Two qubits with Heisenberg exchange, and two modes with bond and rotating-wave coupling

With Pauli matrices X, Y, Z and untruncated oscillators a and b, in units of a's quantum,
H = 0.5(Z₁ + Z₂) + 0.25(X₁X₂ + Y₁Y₂ + Z₁Z₂) + a†a + 0.5b†b + 0.2(X₁X₂ + Y₁Y₂ + Z₁Z₂)(a + a†) + [(0.3X₁ − 0.3iY₁ + 0.15X₂ − 0.15iY₂)b† + h.c.].
Bound the ground energy E from below, by sums of squares and by constraints on the ground state's moments.

Bounds are rounded outwards (lower ones down, upper ones up). Gaps and percentages come from the printed numbers, unless stated otherwise.

H is real and commutes with Z₁Z₂(−1)^(b†b). A Ritz state with up to 8 quanta gives E ≤ −1.16274961, which is S ≈ 0.413 below the uncoupled level at −0.750. Dropping the squares A†A with A = 0.2(X₁X₂ + Y₁Y₂ + Z₁Z₂) + a and 0.5A†A with A = 0.6X₁ − 0.6iY₁ + 0.3X₂ − 0.3iY₂ + b leaves −0.57 + 0.14Z₁ + 0.41Z₂ + 0.15(X₁X₂ + Y₁Y₂) + 0.33Z₁Z₂, so E ≥ −1.3037, a gap of 0.34 S.

Any other squares A†A may be dropped too, if what remains acts on the qubits alone. Letting A combine a, a†, b, b† and qubit operators of the same symmetry gives −1.1904, closing 80% of that gap. Further terms in A, the best pair first, with the runners-up in brackets:
Z₁b and Z₁b†: −1.1798, 88% closed (in their place, the pair with Z₁Z₂b would reach about −1.1805 and that with X₂b −1.1814).
X₁a and X₁a†: −1.1675, 97% closed (in their place, the pair with iY₁a would reach about −1.1675 and that with X₁Z₂a −1.1675).
iY₁Z₂a and iY₁Z₂a†: −1.1645, 99% closed (in their place, the pair with X₂a would reach about −1.1659 and that with iZ₁Y₂a −1.1659).
iY₁a and iY₁a†: −1.1640, 99% closed (in their place, the pair with X₁Z₂a would reach about −1.1640 and that with Z₁a −1.1642).

Pruned and rounded, such a certificate is H = R + Σ Qᵢⱼvᵢ†vⱼ, with Q positive semidefinite and given by its lower triangle:
v = (X₁, iY₁, iY₂, Z₁X₂, iZ₁Y₂, X₁a, Z₁b, Z₁b†, iY₁Z₂a, iY₁Z₂a†),
Q = [0.211; −0.09, 0.248; −0.003, 0.123, 0.112; −0.054, 0.088, −0.003, 0.081; 0.039, −0.099, 0.044, −0.134, 0.254; 0, 0, 0.075, −0.1, 0.2, 0.344; −0.267, 0.242, 0.043, 0.137, −0.169, 0, 0.469; 0.033, 0.058, 0.043, 0.013, −0.019, 0, 0, 0.031; −0.165, 0.011, 0.077, −0.068, 0.212, 0, 0.015, −0.04, 0.643; −0.035, −0.011, −0.023, 0.007, −0.012, 0, 0.04, −0.015, 0, 0.013].
Expanding reproduces H's terms with oscillators, for example:
X₁b: 0.242 + 0.058 = 0.3
iY₁b: 0.267 + 0.033 = 0.3
X₂b: 0.137 + 0.013 = 0.15
iY₂b: 0.169 − 0.019 = 0.15
X₁X₂a: 0.212 − 0.012 = 0.2
Y₁Y₂a: 0.2
Z₁Z₂a: 0.165 + 0.035 = 0.2
a†a: 0.344 + 0.643 + 0.013 = 1
b†b: 0.469 + 0.031 = 0.5
Z₂a: 0.011 − 0.011 = 0
What remains is R = −0.95 + 0.232(Z₁ + Z₂) + 0.074(X₁X₂ − Y₁Y₂) + 0.244Z₁Z₂, whose lowest eigenvalue gives E ≥ −1.194. This short version closes 78% of the first gap.

Allowing every A that is linear in the oscillators is the same as minimizing ⟨H⟩ over moments of degree 2 with all ⟨A†A⟩ ≥ 0, and gives −1.16307. An eigenstate also has ⟨[H, O]⟩ = 0, which that optimum violates. Of the most violated cases, these four gain most, with shares from unrounded bounds:
[H, Z₁a] = −0.2Z₂ + 0.2i(X₁Y₂ − Y₁X₂) − Z₁a + 0.5i(X₁Y₂a − Y₁X₂a) − 0.6(X₁ab − X₁b†a) − 0.6i(Y₁ab + Y₁b†a) + 0.4i(X₁Y₂a² + X₁Y₂a†a − Y₁X₂a² − Y₁X₂a†a) has the mean −0.013. Imposed alone, it closes 14% of what is left.
[H, Z₂a] = −0.2Z₁ − 0.2i(X₁Y₂ − Y₁X₂) − Z₂a − 0.5i(X₁Y₂a − Y₁X₂a) − 0.3(X₂ab − X₂b†a) − 0.3i(Y₂ab + Y₂b†a) − 0.4i(X₁Y₂a² + X₁Y₂a†a − Y₁X₂a² − Y₁X₂a†a) has the mean 0.011. Imposed alone, it closes 12% of what is left.
[H, iX₁Y₂a] = 0.2(Z₁ − Z₂) − 0.2iY₁X₂ + 0.5(Z₁a − Z₂a) + X₁X₂a − Y₁Y₂a − iX₁Y₂a + 0.4(Z₁a² + Z₁a†a − Z₂a² − Z₂a†a) − 0.3(X₁Z₂ab + X₁Z₂b†a) + 0.6i(Z₁Y₂ab − Z₁Y₂b†a) has the mean 0.012. Imposed alone, it closes 5.9% of what is left.
[H, iY₁X₂a] = −0.2(Z₁ − Z₂) − 0.2iX₁Y₂ − 0.5(Z₁a − Z₂a) + X₁X₂a − Y₁Y₂a − iY₁X₂a − 0.4(Z₁a² + Z₁a†a − Z₂a² − Z₂a†a) + 0.3i(Y₁Z₂ab − Y₁Z₂b†a) − 0.6(Z₁X₂ab + Z₁X₂b†a) has the mean −0.012. Imposed alone, it closes 5.9% of what is left.
A ground state has ⟨O†[H, O]⟩ ≥ 0 as well, since O cannot lower its energy. The cases that limit the fourth moments are
O = a²: ⟨0.4(X₁X₂a†²a + Y₁Y₂a†²a + Z₁Z₂a†²a) + 2a†²a²⟩ ≤ 0.
O = ab: ⟨0.3X₁a†b†a − 0.3iY₁a†b†a + 0.15X₂a†b†a − 0.15iY₂a†b†a + 0.2(X₁X₂a†b†b + Y₁Y₂a†b†b + Z₁Z₂a†b†b) + 1.5a†b†ab⟩ ≤ 0.
O = b²: ⟨0.6X₁b†²b − 0.6iY₁b†²b + 0.3X₂b†²b − 0.3iY₂b†²b + b†²b²⟩ ≤ 0.

In the table O runs over the products whose commutator fits the degree, and ⟨Oᵢ†[H, Oⱼ]⟩ is a positive matrix. A row keeps the bound from a subset of its constraints if that came out higher.
constraints | moments | lower bound | gap/S | time
degree 2: squares | 65 | −1.16307 | 7.8e-4 | 20 ms
and [H, O] | 65 | −1.16292 | 4.1e-4 | 30 ms
and O†[H, O] | 65 | −1.16292 | 4.1e-4 | 60 ms
degree 4: squares alone | 291 | −1.16307 | 7.8e-4 | 0.3 s
and O†[H, O] for O = a², ab, b² | 291 | −1.1627518 | 5.3e-6 | 0.3 s
and [H, O] | 291 | −1.16275042 | 2.0e-6 | 0.4 s
and O†[H, O] | 291 | −1.16275042* | 2.0e-6 | 1 s
*Proved, but the solver was too inaccurate to tell whether these constraints give more.
Squares of degree 4 alone gain nothing, as their quartic terms cannot cancel. The solver's residuals are bounded with the ground state's ‖aᵏψ‖ ≤ 0.6ᵏ and ‖bᵏψ‖ ≤ 1.8ᵏ, which follow from taking those powers for O. Maximizing ⟨H⟩ under the last row's constraints gives E ≤ −1.16233 with no trial state.

With ⟨H⟩ held below the Ritz bound, the sixth row encloses these moments of the equal mixture of ground states:
moment | first row's optimum (uncertified) | proved
⟨Z₁⟩ | 0.120 | [0.1209, 0.1210]
⟨Z₂⟩ | −0.267 | [−0.2669, −0.2668]
⟨X₁X₂⟩ | −0.897 | [−0.8973, −0.8972]
⟨Y₁Y₂⟩ | −0.897 | [−0.8973, −0.8972]
⟨Z₁Z₂⟩ | −0.853 | [−0.8541, −0.8540]
⟨X₁b⟩ | −0.187 | [−0.1856, −0.1855]
⟨iY₁b⟩ | −0.187 | [−0.1856, −0.1855]
⟨X₂b⟩ | 0.140 | [0.1392, 0.1393]
⟨iY₂b⟩ | 0.140 | [0.1392, 0.1393]